Masses 1, 4, 10 and 10 with charges 2, 2, 1 and 3 in a 2D trap, at coupling 0.2

In the 2D continuum (ħ = 1), with no exchange symmetry imposed,
H = p₁²/2 + p₂²/8 + p₃²/20 + p₄²/20 + r₁² + r₂² + r₃²/2 + 3r₄²/2 + 0.8/r₁₂ + 0.4/r₁₃ + 1.2/r₁₄ + 0.4/r₂₃ + 1.2/r₂₄ + 0.6/r₃₄.
Bound the lowest energy E.

Final and intermediate bounds are rounded outwards (lower ones down, upper ones up), with their coefficients rounded in the safe direction. Gaps come from the printed bounds.

1. No repulsion. Dropping the positive repulsion leaves independent oscillators, so E ≥ (√2 + √2/2 + √10/10 + √30/10) ≥ 2.985.

2. Tangents. By convexity in r², g/r ≥ 3g/(2d) − gr²/(2d³):
d = 1.4: 0.8/r₁₂ ≥ 0.8571 − 0.292r₁₂²/2
d = 1.4: 0.4/r₁₃ ≥ 0.4285 − 0.146r₁₃²/2
d = 1.3: 1.2/r₁₄ ≥ 1.3846 − 0.547r₁₄²/2
d = 1.2: 0.4/r₂₃ ≥ 0.5 − 0.232r₂₃²/2
d = 1.2: 1.2/r₂₄ ≥ 1.5 − 0.695r₂₄²/2
d = 1.2: 0.6/r₃₄ ≥ 0.75 − 0.348r₃₄²/2
The potential is then at least 5.4202 + Σ Kᵢⱼrᵢ·rⱼ/2, with K = [1.015, 0.292, 0.146, 0.547; 0.292, 0.781, 0.232, 0.695; 0.146, 0.232, 0.274, 0.348; 0.547, 0.695, 0.348, 1.41].

3. A sum of squares. For symmetric B and the mass matrix M, Σ ‖(∇ⱼ + (Br)ⱼ)ψ‖²/(2mⱼ) ≥ 0 says that the kinetic energy plus r·BM⁻¹Br/2 is at least Σ Bᵢᵢ/mᵢ. B = [0.98, 0.19, 0.1, 0.38; 0.19, 1.61, 0.31, 0.84; 0.1, 0.31, 1.38, 0.53; 0.38, 0.84, 0.53, 3.22] leaves
K − BM⁻¹B = [0.030135, −0.005695, −0.000665, 0.00704; −0.005695, 0.016705, 0.000925, −0.00221; −0.000665, 0.000925, 0.021445, 0.0011; 0.00704, −0.00221, 0.0011, 0.02427],
which is diagonally dominant, hence nonnegative. Dropping it, E ≥ 5.4202 + (0.98 + 1.61/4 + 1.38/10 + 3.22/10) ≥ 7.262.

4. A Gaussian trial state. In exp(−r·Cr/20), ⟨pᵢ²⟩ = Cᵢᵢ/10, and each Cartesian component has the covariance 5C⁻¹. A component of rᵢⱼ has the variance σ² = 5(C⁻¹ᵢᵢ + C⁻¹ⱼⱼ − 2C⁻¹ᵢⱼ), and ⟨1/rᵢⱼ⟩ = √(π/2)/σ. Take C = [9, 3, 1, 5; 3, 14, 3, 9; 1, 3, 13, 6; 5, 9, 6, 27], whose leading minors are 9, 117, 1444, 27187, with C⁻¹ = [3438, −423, 69, −511; −423, 2543, −222, −720; 69, −222, 2350, −461; −511, −720, −461, 1444]/27187.
Kinetic energy: 0.05(9 + 14/4 + 13/10 + 27/10) = 0.825
Trap: 5(2·3438 + 2·2543 + 2350 + 3·1444)/27187 ≤ 3.4289
Repulsion: √(2718.7π)·(0.8/√6827 + 0.4/√5650 + 1.2/√5904 + 0.4/√5337 + 1.2/√5427 + 0.6/√4716) ≤ 5.6489
So E ≤ 0.825 + 3.4289 + 5.6489 ≤ 9.903.

Result: 7.262 ≤ E ≤ 9.903. The gap is 38.2% of the trial energy's rise above step 1, 6.918.

Second case. With no exchange symmetry imposed,
H = p₁²/2 + p₂²/8 + p₃²/20 + p₄²/20 + r₁² + r₂² + r₃²/2 + 3r₄²/2 + 2/r₁₂ + 1/r₁₃ + 3/r₁₄ + 1/r₂₃ + 3/r₂₄ + 1.5/r₃₄.

1. No repulsion. Dropping the positive repulsion leaves independent oscillators, so E ≥ (√2 + √2/2 + √10/10 + √30/10) ≥ 2.98.

2. Tangents. By convexity in r², g/r ≥ 3g/(2d) − gr²/(2d³):
d = 1.71: 2/r₁₂ ≥ 1.754 − 0.400r₁₂²/2
d = 1.6: 1/r₁₃ ≥ 0.937 − 0.245r₁₃²/2
d = 1.7: 3/r₁₄ ≥ 2.647 − 0.611r₁₄²/2
d = 2: 1/r₂₃ ≥ 0.75 − 0.125r₂₃²/2
d = 1.6: 3/r₂₄ ≥ 2.812 − 0.733r₂₄²/2
d = 1.7: 1.5/r₃₄ ≥ 1.323 − 0.306r₃₄²/2
The potential is then at least 10.223 + Σ Kᵢⱼrᵢ·rⱼ/2, with K = [0.744, 0.4, 0.245, 0.611; 0.4, 0.742, 0.125, 0.733; 0.245, 0.125, 0.324, 0.306; 0.611, 0.733, 0.306, 1.35].

3. A sum of squares. B = [0.82, 0.3, 0.23, 0.48; 0.3, 1.5, 0.04, 0.87; 0.23, 0.04, 1.55, 0.42; 0.48, 0.87, 0.42, 3] leaves
K − BM⁻¹B = [0.02077, −0.00118, −0.00241, −0.00151; −0.00118, 0.01365, −0.00174, 0.00007; −0.00241, −0.00174, 0.01281, −0.0042; −0.00151, 0.00007, −0.0042, 0.012735],
which is diagonally dominant, hence nonnegative. Dropping it, E ≥ 10.223 + (0.82 + 1.5/4 + 1.55/10 + 3/10) ≥ 11.87.

4. A Gaussian trial state. Take C = [7, 3, 4, 6; 3, 14, −2, 12; 4, −2, 14, 0; 6, 12, 0, 24], whose leading minors are 7, 89, 946, 11184, with C⁻¹ = [2592, −192, −768, −552; −192, 1464, 264, −684; −768, 264, 1056, 60; −552, −684, 60, 946]/11184.
Kinetic energy: 0.05(7 + 14/4 + 14/10 + 24/10) = 0.715
Trap: 5(2·2592 + 2·1464 + 1056 + 3·946)/11184 ≤ 5.368
Repulsion: √(1118.4π)·(2/√4440 + 1/√5184 + 3/√4642 + 1/√1992 + 3/√3778 + 1.5/√1882) ≤ 11.484
So E ≤ 0.715 + 5.368 + 11.484 ≤ 17.57.

Result: 11.87 ≤ E ≤ 17.57. The gap is 39.1% of the trial energy's rise above step 1, 14.59.

Third case. With no exchange symmetry imposed,
H = p₁²/2 + p₂²/8 + p₃²/20 + p₄²/20 + r₁² + r₂² + r₃²/2 + 3r₄²/2 + 4/r₁₂ + 2/r₁₃ + 6/r₁₄ + 2/r₂₃ + 6/r₂₄ + 3/r₃₄.

1. No repulsion. As in the last case.

2. Tangents. By convexity in r², g/r ≥ 3g/(2d) − gr²/(2d³):
d = 2.6433: 4/r₁₂ ≥ 2.269 − 0.217r₁₂²/2
d = 2: 2/r₁₃ ≥ 1.5 − 0.25r₁₃²/2
d = 2.06: 6/r₁₄ ≥ 4.368 − 0.687r₁₄²/2
d = 2.3: 2/r₂₃ ≥ 1.304 − 0.165r₂₃²/2
d = 2: 6/r₂₄ ≥ 4.5 − 0.75r₂₄²/2
d = 2.1: 3/r₃₄ ≥ 2.142 − 0.324r₃₄²/2
The potential is then at least 16.083 + Σ Kᵢⱼrᵢ·rⱼ/2, with K = [0.846, 0.217, 0.25, 0.687; 0.217, 0.868, 0.165, 0.75; 0.25, 0.165, 0.261, 0.324; 0.687, 0.75, 0.324, 1.239].

3. A sum of squares. B = [0.89, 0.12, 0.22, 0.57; 0.12, 1.72, 0.18, 0.99; 0.22, 0.18, 1.32, 0.41; 0.57, 0.99, 0.41, 2.53] leaves
K − BM⁻¹B = [0.01297, −0.00179, −0.00361, −0.00323; −0.00179, 0.01275, −0.00315, −0.00195; −0.00361, −0.00315, 0.01345, −0.0038; −0.00323, −0.00195, −0.0038, 0.012175],
which is diagonally dominant, hence nonnegative. Dropping it, E ≥ 16.083 + (0.89 + 1.72/4 + 1.32/10 + 2.53/10) ≥ 17.78.

4. A Gaussian trial state. Take C = [8, 1, 3, 7; 1, 18, 2, 10; 3, 2, 13, 3; 7, 10, 3, 22], whose leading minors are 8, 143, 1677, 18781, with C⁻¹ = [3718, 633, −636, −1384; 633, 1507, −179, −862; −636, −179, 1604, 65; −1384, −862, 65, 1677]/18781.
Kinetic energy: 0.05(8 + 18/4 + 13/10 + 22/10) = 0.8
Trap: 5(2·3718 + 2·1507 + 1604 + 3·1677)/18781 ≤ 4.549
Repulsion: √(1878.1π)·(4/√3959 + 2/√6594 + 6/√8163 + 2/√3469 + 6/√4908 + 3/√3151) ≤ 25.169
So E ≤ 0.8 + 4.549 + 25.169 ≤ 30.52.

Result: 17.78 ≤ E ≤ 30.52. The gap is 46.3% of the trial energy's rise above step 1, 27.54.